Weighted cluster bounds for the Hubbard model with correlated hopping on the zigzag ladder at n = 4/5

Spin-½ electrons move on an infinite one-dimensional lattice. The bonds are of two types:
  α (first neighbours): j–(j+1), with t = 1, κ = 0.4
  β (second neighbours): j–(j+2), with t = −1, κ = −0.4
Each site has four bonds.

  H = Σ_bonds [−t T_ij + κ(X_ij + X_ji)] + Σ_sites U d_i,

with T_ij = Σ_σ (c†_iσ c_jσ + h.c.), n_i = n_i↑ + n_i↓, d_i = n_i↑ n_i↓ and X_ij = Σ_σ (c†_iσ c_jσ + h.c.) n_i,−σ. Here U = 12. There are n = 4/5 electrons per site, and e is the ground-state energy per site. How well do clusters of 2 to 8 sites bound e from below?

Bounds are rounded outwards (lower ones down, upper ones up), and levels are rounded down unless marked “about”. Unless stated otherwise, gaps and percentages come from the printed numbers.

Single bonds. Sharing each site's terms equally among its bonds writes H − μ Σ n_i, with μ = 2.3, as a sum of two-site operators h.
  α, 1 per cell: h = −T_12 + 0.4(X_12 + X_21) + 3(d_1 + d_2) − 0.575(n_1 + n_2). Its covalent and even ionic singlets form [[−1.15, −1.2], [−1.2, 1.85]]. With N = 0 to 4 electrons the lowest levels are 0, −1.575, 0.35 − 0.3√41 ≥ −1.5710, 1.075 and 3.7.
  β, 1 per cell: h = T_12 − 0.4(X_12 + X_21) + 3(d_1 + d_2) − 0.575(n_1 + n_2). Its covalent and even ionic singlets form [[−1.15, 1.2], [1.2, 1.85]]. The levels are 0, −1.575, 0.35 − 0.3√41 ≥ −1.5710, 1.075 and 3.7.
A cell has ⟨Σ n_i⟩ = 0.8, so e ≥ −1.575 − 1.575 + 2.3 × 0.8 = −1.3100.

Upper bounds come from trial states. Uncorrelated sites, filled at random so as to minimize just the on-site terms, have energy 0. A Hartree–Fock state (local spins up to 0.40, a net spin of 0.40 per site) gives e ≤ −0.6769. Matrix-product states of bond dimension 16 and 40 give e ≤ −0.6768 and −0.6769, the last with Sᶻ = 2/5 per cell. A gap is the distance from a lower bound to −0.6769, relative to the energy 0.6769 gained over the uncorrelated sites.

Anderson's clusters. Averaging a ground state over the lattice's symmetries keeps its energy and gives equivalent terms equal means. So if a cluster operator h has the same total coefficient, for each type of term, as one cell of H − μ Σ n_i, then e − 0.8μ = ⟨h⟩, which is at least the lowest level λ of h over all sectors of particle number and Sᶻ. Each bound has its own best μ, and a cluster's means refer to a mixture of the lowest states of h with the right density. The table gives the lower bound on e when each total is shared equally, and when the shares are optimized.
row | sites | shape | bonds | largest sector | equal weights | optimized | gap | seconds
(a) | 0 1 2 | triangle | 2α 1β | 9 | −0.9749 | −0.9212 | 36% | <0.1
(b) | 0 1 2 3 | two triangles | 3α 2β | 36 | −0.8687 | −0.8532 | 26% | 0.1
(c) | 0 1 2 3 4 | three triangles | 4α 3β | 100 | −0.8464 | −0.8064 | 19% | 0.3
(d) | 0 1 2 3 4 5 | four triangles | 5α 4β | 400 | −0.7764 | −0.7505 | 11% | 0.7
(e) | 0 1 2 3 4 5 6 | five triangles | 6α 5β | 1225 | −0.7488 | −0.7249 | 7.1% | 3
(f) | 0 1 2 3 4 5 6 7 | six triangles | 7α 6β | 4900 | −0.7453 | −0.7150 | 5.6% | 13
Optimized, (e) with 7 sites beats every equal-weight row.

Number the sites as listed, from 1. Row (a) has bonds α 12 23, β 13. Its optimized weights, at μ = 3.09, round to
  h = −(T_12 + T_23)/2 + T_13 + 0.15(X_12 + X_32)/2 + 0.65(X_21 + X_23)/2 − 0.8(X_13 + X_31)/2 + 11.37(d_1 + d_3)/2 + 0.63 d_2 − 2.41(n_1 + n_3)/2 − 0.68 n_2.
With 0, 1, 2, … electrons the lowest levels are about 0.00, −2.21, −3.393, −3.393, −3.391, 1.14, 5.82. The proved minimum gives e ≥ −3.3935 + 3.09 × 0.8 = −0.9215. A separate certificate, not shown, has less rounded coefficients, and its own minimum over all particle numbers gives −0.9212.

Row (b) has bonds α 12 23 34, β 13 24. Its optimized weights, at μ = 2.94, round to
  h = −0.76(T_12 + T_34)/2 − 0.24 T_23 + (T_13 + T_24)/2 + 0.69(X_12 + X_43)/2 + 0.12(X_21 + X_34)/2 − 0.01(X_23 + X_32)/2 − 0.8(X_13 + X_42)/2 + 1.56(d_1 + d_4)/2 + 10.44(d_2 + d_3)/2 − 1.23(n_1 + n_4)/2 − 1.71(n_2 + n_3)/2.
The levels are about 0.00, −1.50, −2.65, −3.205, −3.206, −2.93, −2.66, 1.50, 6.12. The proved minimum gives e ≥ −3.2060 + 2.94 × 0.8 = −0.8540. A separate certificate with less rounded coefficients gives −0.8532.

Row (c) has bonds α 12 23 34 45, β 13 24 35. Its optimized weights, at μ = 2, round to
  h = −0.49(T_12 + T_45)/2 − 0.51(T_23 + T_34)/2 + 0.53(T_13 + T_35)/2 + 0.47 T_24 + 0.25(X_12 + X_54)/2 + 0.5(X_21 + X_45)/2 − 0.12(X_23 + X_43)/2 + 0.17(X_32 + X_34)/2 − 0.31(X_13 + X_53)/2 − 0.33(X_24 + X_42)/2 − 0.16(X_31 + X_35)/2 + 1.53(d_1 + d_5)/2 + 6.25(d_2 + d_4)/2 + 4.22 d_3 − 0.4(n_1 + n_5)/2 − 1.02(n_2 + n_4)/2 − 0.58 n_3.
The levels are about 0.00, −1.05, −1.91, −2.30, −2.407, −2.24, −1.68, −1.04, 1.38, 4.25, 8.00. The proved minimum gives e ≥ −2.4066 + 2 × 0.8 = −0.8066. A separate certificate with less rounded coefficients gives −0.8064.

Row (d) has bonds α 12 23 34 45 56, β 13 24 35 46. In its certificate, at μ = 1.74, h is the sum over rows of the coefficient times the average of the operators.
operators | equal share | mean at equal shares (uncertified) | optimized coefficient, rounded
T_ij on α bonds, total −1:
  T_12, T_56 | 2/5 | 0.34 | −0.39
  T_23, T_45 | 2/5 | 0.44 | −0.35
  T_34 | 1/5 | 0.42 | −0.26
T_ij on β bonds, total 1:
  T_13, T_46 | 1/2 | −0.52 | 0.41
  T_24, T_35 | 1/2 | −0.50 | 0.59
d_i, total 12:
  d_1, d_6 | 1/3 | 0.003 | 1.23
  d_2, d_5 | 1/3 | 0.003 | 1.38
  d_3, d_4 | 1/3 | 0.01 | 9.39
X_ij on α bonds, total 0.8:
  X_12, X_65 | 1/5 | 0.02 | 0.23
  X_21, X_56 | 1/5 | 0.03 | 0.29
  X_23, X_54 | 1/5 | 0.003 | 0.19
  X_32, X_45 | 1/5 | 0.02 | 0.05
  X_34, X_43 | 1/5 | 0.02 | 0.04
X_ij on β bonds, total −0.8:
  X_13, X_64 | 1/4 | −0.07 | −0.25
  X_24, X_53 | 1/4 | −0.06 | −0.44
  X_31, X_46 | 1/4 | −0.10 | −0.02
  X_35, X_42 | 1/4 | −0.08 | −0.09
n_i, total −1.74:
  n_1, n_6 | 1/3 | 0.85 | −0.28
  n_2, n_5 | 1/3 | 0.81 | −0.56
  n_3, n_4 | 1/3 | 0.74 | −0.9
The levels are about 0.00, −0.83, −1.54, −1.90, −2.142, −2.143, −1.92, −1.51, −1.07, −0.55, −0.02, 4.05, 8.52. The proved minimum gives e ≥ −2.1427 + 1.74 × 0.8 = −0.7507. A separate certificate with less rounded coefficients gives −0.7505. Equal weights let ⟨n_1⟩ exceed ⟨n_3⟩ by 0.11, and the optimum brings both to about 0.80.

Reweighting (d) gains 0.0259, or 26% of its gap at equal weights. By the unrounded bounds of separate runs, reweighting only n_i gives 41% of that gain, only X_ij gives 19%, only T_ij gives 14% and only d_i gives 11%. Reweighting all but n_i gives 65%, all but X_ij gives 91%, all but T_ij gives 85% and all but d_i gives 93%.

The gap 0.0736 of (d) splits among the terms of H by the difference of their uncertified means:
term | coefficient per site | mean in the bound | in the best trial state | part of the gap
T_ij on α bonds | −1 | 0.397 | 0.374 | 0.023
T_ij on β bonds | 1 | −0.472 | −0.303 | 0.169
d_i | 12 | 0.004 | 0.000 | −0.048
X_ij on α bonds | 0.8 | 0.018 | 0.000 | −0.014
X_ij on β bonds | −0.8 | −0.070 | 0.000 | −0.056

Result: −0.7150 ≤ e ≤ −0.6769, a gap of 5.6%. The lower bound comes from row (f), by a separate certificate that is not shown.